A Schur complement for the quantum dimer model on a graph of ten sites and 19 bonds

The bonds ⟨ij⟩ are 1–2, 1–3, 1–4, 2–4, 2–5, 3–4, 3–6, 3–7, 4–5, 4–7, 4–8, 5–8, 6–7, 6–9, 7–8, 7–9, 7–10, 8–10, 9–10. The states are the coverings of all sites by disjoint bonds. Each way of re-pairing two dimers has amplitude −t, and adds v to the energy of the covering that allows it. Enclose the lowest eigenvalue E₀ for
  (a) t = 2; v = 1
  (b) t = 3; v = −4

Bounds, including intermediate ones, are rounded outwards (lower ones down, upper ones up). Percentages come from the rounded numbers as printed.

(a) No off-diagonal element is positive, so by Perron–Frobenius some ground state is nonnegative and has every symmetry. Up to the site permutations (1 5)(3 8)(6 10) and (1 6)(2 9)(4 7)(5 10), the amplitudes (with their weights) are ψ₁ on [1–2 3–4 5–8 6–7 9–10] (4), ψ₂ on [1–2 3–4 5–8 6–9 7–10] (4), ψ₃ on [1–2 3–6 4–5 7–9 8–10] (4), ψ₄ on [1–2 3–6 4–7 5–8 9–10] (2). The weight w counts the configurations that share an amplitude. H is symmetric for the squared norm Σ wψ², and ⟨H⟩ = Σ wψ(Hψ)/Σ wψ². On the amplitudes, H acts as
  (Hψ)₁ = 3ψ₁ − 2ψ₂ − 2ψ₃ − 2ψ₄
  (Hψ)₂ = −2ψ₁ + 2ψ₂ − 2ψ₃
  (Hψ)₃ = −2ψ₁ − 2ψ₂ + ψ₃
  (Hψ)₄ = −4ψ₁ + 2ψ₄

Single out ψ₃, which has the lowest diagonal entry. Call its index a, and write Hₐₖ for the coefficient of ψₖ in (Hψ)ₐ. The block Q of the other amplitudes has no positive off-diagonal element. So for any positive vector u, it exceeds the diagonal matrix of the ratios dₖ = (Qu)ₖ/uₖ by a sum of squares. Eliminating those amplitudes then proves H ≥ E, if E is below every dₖ and Σₖ HₐₖHₖₐ/(dₖ − E) ≤ Hₐₐ − E. With u = (1, …, 1) the ratios are −1, 0, −2, and E = −2.75 passes:
  4/(−1 + 2.75) + 4/(0 + 2.75) ≤ 3.7403 ≤ 1 + 2.75 = 3.75.

For an upper bound, ψ = (6, 5, 6, 5) has Hψ = (−14, −14, −16, −14) and ⟨H⟩ = (−336 − 280 − 384 − 140)/(144 + 100 + 144 + 50) = −190/73 ≤ −2.6027. Second-order perturbation theory, Hₐₐ − Σₖ HₐₖHₖₐ/(Hₖₖ − Hₐₐ), gives 1 − 2 − 4 = −5, provably too low.

Hence −2.75 ≤ E₀ ≤ −2.6027, a gap of 3.2% of the trial energy's depth below the best unsymmetrized configuration (at 2). Numerically (uncertified) E₀ ≈ −2.6075, so the lower bound has 97% of the slack.

(b) Now
  (Hψ)₁ = −12ψ₁ − 3ψ₂ − 3ψ₃ − 3ψ₄
  (Hψ)₂ = −3ψ₁ − 8ψ₂ − 3ψ₃
  (Hψ)₃ = −3ψ₁ − 3ψ₂ − 15ψ₃
  (Hψ)₄ = −6ψ₁ − 8ψ₄

Single out ψ₃. With u = (1, …, 1) the ratios are −18, −11, −14, and E = −20.22 passes:
  9/(−18 + 20.22) + 9/(−11 + 20.22) ≤ 5.0302 ≤ −15 + 20.22 = 5.22.

With u = (5, 3, 3) the ratios are −78/5, −13, −18, and E = −19.08 passes:
  9/(−78/5 + 19.08) + 9/(−13 + 19.08) ≤ 4.0665 ≤ −15 + 19.08 = 4.08.

For an upper bound, ψ = (5, 3, 6, 3) has Hψ = (−96, −57, −114, −54) and ⟨H⟩ = (−1920 − 684 − 2736 − 324)/(100 + 36 + 144 + 18) = −2832/149 ≤ −19.0067. Second-order perturbation theory gives −15 − 3 − 9/7 ≈ −19.286, provably too low.

Hence −19.08 ≤ E₀ ≤ −19.0067, a gap of 1.0% of the trial energy's depth below the best unsymmetrized configuration (at −12). Numerically E₀ ≈ −19.0124, so the lower bound has 92% of the slack.